A one-dimensional complex A₃B with contact forces

The real line holds three bosons A of mass 2 and charge −1 and one particle B of mass 5 and charge 2. H = Σpᵢ²/2mᵢ + Σgᵢⱼδ(xᵢ − xⱼ) over six pairs (ħ = 1), with the charges' products g(AA) = 1 and g(AB) = −2. Is A₃B stable, and where is the bottom E of its spectrum?

Decimal bounds, including those on the margin of stability, are rounded outwards (lower ones down, upper ones up). Percentages come from the printed bounds.

A pair of reduced mass μ has the cusp exp(−κ|x|), with κ = −μg: κ(AA) = −1 × 1 = −1 and κ(AB) = 2 × 10/7 = 20/7. So AB is bound at −½ × 20/7 × 2 = −20/7.

Hall–Post: the internal kinetic energy is the sum of the pairs' relative ones with weights (mᵢ + mⱼ)/11, and each weight divides that pair's energy. Dropping the AA repulsion leaves E ≥ −3 × (20/7)/(7/11) = −660/49 ≥ −13.4694.

Barta: E is at least the least Hψ/ψ of any positive ψ. The product ψ of the six cusps cancels every δ, and decays in each gap at the rate a = Σκ of the pairs spanning it. With vᵢ = −∂ᵢ ln ψ/mᵢ, the two orderings up to reflection have
ordering | a | v | Hψ/ψ = −Σ½mv² | probability
AAAB | 6/7, 26/7, 60/7 | −3/7, −10/7, −17/7, 12/7 | −9/49 − 100/49 − 289/49 − 360/49 = −758/49 | 1/11
AABA | 6/7, 26/7, 6/7 | −3/7, −10/7, 4/7, 3/7 | −9/49 − 100/49 − 40/49 − 9/49 = −158/49 | 10/11
The least value, in AAAB, proves E ≥ −758/49 ≥ −15.4694. The probabilities go as 1/Πa, and averaging gives E ≤ −334/77 ≤ −4.3376.

The v need not be a gradient. Squaring ∂ᵢ + mᵢvᵢ proves E ≥ −max Σ½mv² whenever the separation speeds of two neighbours, before and after their exchange, add up to at least −2g: −2 for AA and 4 for AB. The optimum rounds to this, with v reversed and negated in mirror images.
ordering | v | Σ½mv²
AAAB | 0, −0.74, −1.74, 1 | 6.0752
AABA | −0.68, −1.68, 0.32, 1.58 | 6.0372
In AABA, for instance, AA has 2 × (−1) = −2, AB has 2 + 2 = 4 with ABAA and BA has 1.26 + 2.74 = 4 with AAAB. Hence E ≥ −6.0752.

For an upper bound, let the rate in a gap depend freely on the two groups that it separates: a = 1.8 for A–A₂B, 7.2 for B–A₃ and 4.3 for A₂–AB.
ordering | probability | v | Σ½mv² | contacts Σga
AAAB | 0.2000 | −0.9, −1.25, −1.45, 1.44 | 9.659 | 1.8 + 4.3 − 14.4 = −8.3
AABA | 0.8000 | −0.9, −1.25, 0.5, 0.9 | 3.808 | 1.8 − 8.6 − 3.6 = −10.4
The unrounded entries give E ≤ −5.0022, and sums of 3, 8 and 24 such functions, with identical particles told apart and then symmetrized, give −5.2077, −5.2793 and −5.2967 (1.3 s).

Against E ≤ −5.2967, relative gaps are 154% for Hall–Post, 192% for Barta and 14% for the unrounded v, whose bound is −6.0519 (8 ms). Dropping the AA repulsion lowers that to −8.902. Uncertified, the optimum's multipliers (and the trial state) give probability 0.611 (0.742) to AABA and 0.389 (0.258) to AAAB, while ⟨δ⟩ is 0.47 (0.78) for AA and 2.25 (2.16) for AB.

The same bound on the fragments gives thresholds of at least −4.7580 for A + A₂B, −20/7 for A₂ + AB and 0 for B + A₃. So A₃B is stable, by at least 0.5387, or about 10% of |E|.